Order of two Bloch levels at H in a body-centred cubic lattice with space group Ia3̄d

A particle in the infinite continuum has H = −∇² + V, with

V = 2.5 C₁ − 1.5 C₂
C₁ = sin 2x cos y sin z + cyclic
C₂ = cos 3x sin 3y sin 2z + cyclic

Lengths are in units of a/2π and energies of (2πħ/a)²/2m, for a cube of side a. Reciprocal vectors G = (h, j, l) have integer entries with h + j + l even, and |G|² = h² + j² + l².

At Bloch vector k = (1, 0, 0), sector A is odd under (x, y, z) → (−x, y, z + π) and (−y + π, z, −x). Sector B is even under (−y + π/2, x + π/2, −z + 3π/2), and odd under (−x, y, z + π). Bound their lowest levels, E_A and E_B, and Δ = E_B − E_A. “+ cyclic” adds the two images, under x → y → z → x, of all the terms before it in its sum.

Bounds are rounded outwards (lower ones down, upper ones up), and each term in a sum's upper bound is rounded up. Percentages, and bounds on Δ for this V, come from the printed numbers.

Term by term V ≥ −(2.5×3 + 1.5×3) = −12, and subdividing the cell proves V ≥ v = −4.01.

Sector A has symmetrized waves of kinetic energy 3, 5, 9, …, of which eleven are needed.

function | kinetic energy t | mean square
f₁ = cos x cos y cos z | 3 | 1/8
f₂ = cos(2x + y) − cos(2x − y) + cyclic | 5 | 3
f₃ = cos 2x sin 2y sin z + cyclic | 9 | 3/8
f₄ = cos(3x + 2z) − cos(3x − 2z) + cyclic | 13 | 3
f₅ = sin 3x cos 2y sin 2z + cyclic | 17 | 3/8
f₆ = cos 4x sin 2y sin z + cyclic | 21 | 3/8
f₇ = sin 4x sin y cos 2z + cyclic | 21 | 3/8
f₈ = sin 4x sin 3y cos 2z + cyclic | 29 | 3/8
f₉ = cos 4x sin 2y sin 3z + cyclic | 29 | 3/8
f₁₀ = cos 4x sin 4y sin z + cyclic | 33 | 3/8
f₁₁ = cos 4x sin 4y sin 3z + cyclic | 41 | 3/8

C₁f₁ = −(1/16) f₂ + (1/8) f₃ − (1/16) f₄ + (1/8) f₅
C₂f₁ = (1/8) f₃ + (1/8) f₅ + (1/8) f₆ + (1/8) f₇ + (1/8) f₈ + (1/8) f₉ + (1/8) f₁₀ + (1/8) f₁₁
Vf₁ = −0.15625 f₂ + 0.125 f₃ − 0.15625 f₄ + 0.125 f₅ − 0.1875 f₆ − 0.1875 f₇ − 0.1875 f₈ − 0.1875 f₉ − 0.1875 f₁₀ − 0.1875 f₁₁

So f₁ has energy θ = 3, and squared couplings (after normalization) w₂ = 0.15625²×24 = 0.5859375, w₃ = 0.125²×3 = 0.046875, w₄ = 0.15625²×24 = 0.5859375, w₅ = 0.125²×3 = 0.046875, w₆ = 0.1875²×3 = 27/256, w₇ = 0.1875²×3 = 27/256, w₈ = 0.1875²×3 = 27/256, w₉ = 0.1875²×3 = 27/256, w₁₀ = 0.1875²×3 = 27/256 and w₁₁ = 0.1875²×3 = 27/256. W = V − v is nonnegative with mean 4.01 in f₁, so Cauchy–Schwarz gives W ≥ |Wf₁⟩⟨Wf₁|/⟨f₁, Wf₁⟩ (Aronszajn). This rank-one term lifts the lowest level of −∇² + v from −1.01 to at least E, for any E between that and the next level, 0.99, at which Σ w/(t + v − E) ≤ 4.01²/(E + 1.01) − 4.01. At E = 0.85 the left side is 0.5859375/0.14 + 0.046875/4.14 + 0.5859375/8.14 + 0.046875/12.14 + 0.2109375/16.14 + 0.2109375/24.14 + (27/256)/28.14 + (27/256)/36.14 ≤ 4.186 + 0.012 + 0.072 + 0.004 + 0.014 + 0.009 + 0.004 + 0.003 = 4.304 and the right is at least 4.635, so E_A ≥ 0.85. V averages 1.25 in f₂, so f₁ + u f₂ has energy (3 − 7.5 u + 150 u²)/(1 + 24 u²), and u = 0.046 gives E_A ≤ 2.83.

Sector B starts at t = 1, 3, 5, …, of which twelve are needed.

function | t | mean square
g₁ = cos z − sin z | 1 | 1
g₂ = cos x sin y cos z − cos x sin y sin z | 3 | 1/4
g₃ = sin 2x cos y − sin x sin 2y | 5 | 1/2
g₄ = sin 2x cos y sin 2z − sin x sin 2y sin 2z | 9 | 1/4
g₅ = sin 2x cos y cos 2z + sin x sin 2y cos 2z | 9 | 1/4
g₆ = cos x sin y cos 3z + cos x sin y sin 3z | 11 | 1/4
g₇ = sin 3x sin 2y cos 2z − sin 2x cos 3y cos 2z | 17 | 1/4
g₈ = sin 3x sin 2y sin 2z + sin 2x cos 3y sin 2z | 17 | 1/4
g₉ = cos 3x sin 3y cos z − cos 3x sin 3y sin z | 19 | 1/4
g₁₀ = cos 3x sin 3y cos 3z + cos 3x sin 3y sin 3z | 27 | 1/4
g₁₁ = sin 3x sin 2y cos 4z + sin 2x cos 3y cos 4z | 29 | 1/4
g₁₂ = sin 3x sin 2y sin 4z − sin 2x cos 3y sin 4z | 29 | 1/4

C₁g₁ = −(1/2) g₂ − (1/2) g₃ + (1/2) g₄ + (1/2) g₅ + (1/2) g₆
C₂g₁ = (1/2) g₇ + (1/2) g₈ − (1/2) g₉ + (1/2) g₁₀ + (1/2) g₁₁ − (1/2) g₁₂
Vg₁ = −1.25 g₂ − 1.25 g₃ + 1.25 g₄ + 1.25 g₅ + 1.25 g₆ − 0.75 g₇ − 0.75 g₈ + 0.75 g₉ − 0.75 g₁₀ − 0.75 g₁₁ + 0.75 g₁₂

Here θ = 1, and w₂ = 1.25²/4 = 0.390625, w₃ = 1.25²/2 = 0.78125, w₄ = 1.25²/4 = 0.390625, w₅ = 1.25²/4 = 0.390625, w₆ = 1.25²/4 = 0.390625, w₇ = 0.75²/4 = 0.140625, w₈ = 0.75²/4 = 0.140625, w₉ = 0.75²/4 = 0.140625, w₁₀ = 0.75²/4 = 0.140625, w₁₁ = 0.75²/4 = 0.140625 and w₁₂ = 0.75²/4 = 0.140625. Now W has mean 4.01, and E = −1.12 lies between −3.01 and −1.01. The sum is 0.390625/0.11 + 0.78125/2.11 + 0.78125/6.11 + 0.390625/8.11 + 0.28125/14.11 + 0.140625/16.11 + 0.140625/24.11 + 0.28125/26.11 ≤ 3.552 + 0.371 + 0.128 + 0.049 + 0.020 + 0.009 + 0.006 + 0.011 = 4.146, against 4.01²/1.89 − 4.01 ≥ 4.497, so E_B ≥ −1.12. V averages 0 in g₂, so g₁ + u g₂ has energy (1 − 0.625 u + 0.75 u²)/(1 + 0.25 u²), and u = 0.57 gives E_B ≤ 0.83.

So far −3.95 ≤ Δ ≤ −0.02, which already puts B lower. Now let P project on a sector's n functions of least kinetic energy, listed above or not. Ritz's upper bound ignores the rest. Schur's lower bound keeps the couplings to them, but lowers V to −4.01 among them. Aronszajn's lowers W = V + 4.01 ≥ 0 to WP(PWP)⁻¹PW, and also bounds the second level, which Temple's inequality needs.

sector | n | Ritz (upper) | Schur | Aronszajn | Temple | (upper − best lower)/splitting | time
A | 1 | 3.00 | 0.71 | 0.85 | −13.20 | 98% | 5 ms
A | 3 | 2.819 | 2.726 | 2.728 | 2.435 | 4.1% | 5 ms
A | 7 | 2.777 | 2.750 | 2.751 | 2.600 | 1.2% | 6 ms
A | 16 | 2.7621 | 2.7540 | 2.7541 | 2.6852 | 0.36% | 7 ms
A | 36 | 2.755011 | 2.754968 | 2.754968 | 2.754248 | 0.0020% | 11 ms
B | 1 | 1.00 | −1.25 | −1.12 | no bound | 96% | 4 ms
B | 5 | 0.70 | 0.46 | 0.48 | −0.27 | 10% | 5 ms
B | 12 | 0.595 | 0.547 | 0.548 | 0.204 | 2.1% | 7 ms
B | 30 | 0.570 | 0.553 | 0.554 | 0.376 | 0.73% | 11 ms
B | 74 | 0.55607 | 0.55585 | 0.55585 | 0.55134 | 0.010% | 30 ms
B | 165 | 0.5558761 | 0.5558726 | 0.5558726 | 0.5557422 | 0.00016% | 95 ms

Hence −2.1991384 ≤ Δ ≤ −2.1990919, and B is lower. Among all the levels at this k (uncertified), E_A is shared by bands 13 and 14 and E_B is shared by bands 1 to 6.

First-order perturbation theory gives Δ = −2. Second order gives 3 − 0.5859375/2 − 0.046875/6 − 0.5859375/10 − 0.046875/14 − 0.2109375/18 − 0.2109375/26 − (27/256)/30 − (27/256)/38 ≈ 2.611 for A, which is provably too low, by about 6.5% of |Δ|. For B it gives 1 − 0.390625/2 − 0.78125/4 − 0.78125/8 − 0.390625/10 − 0.28125/16 − 0.140625/18 − 0.140625/26 − 0.28125/28 ≈ 0.432, which is provably too low, by about 5.6% of |Δ|.

By Hellmann–Feynman, ⟨C⟩ is a level's slope in that term's amplitude. Every term has mean 0 in f₁ and g₁. The means in the converged states are uncertified, and the last column is proved.

term | mean in state A | in state B | Δ without the term
C₁ | −0.16 | −0.29 | [−1.99, −1.98]
C₂ | 0.002 | 0.04 | [−2.14, −2.13]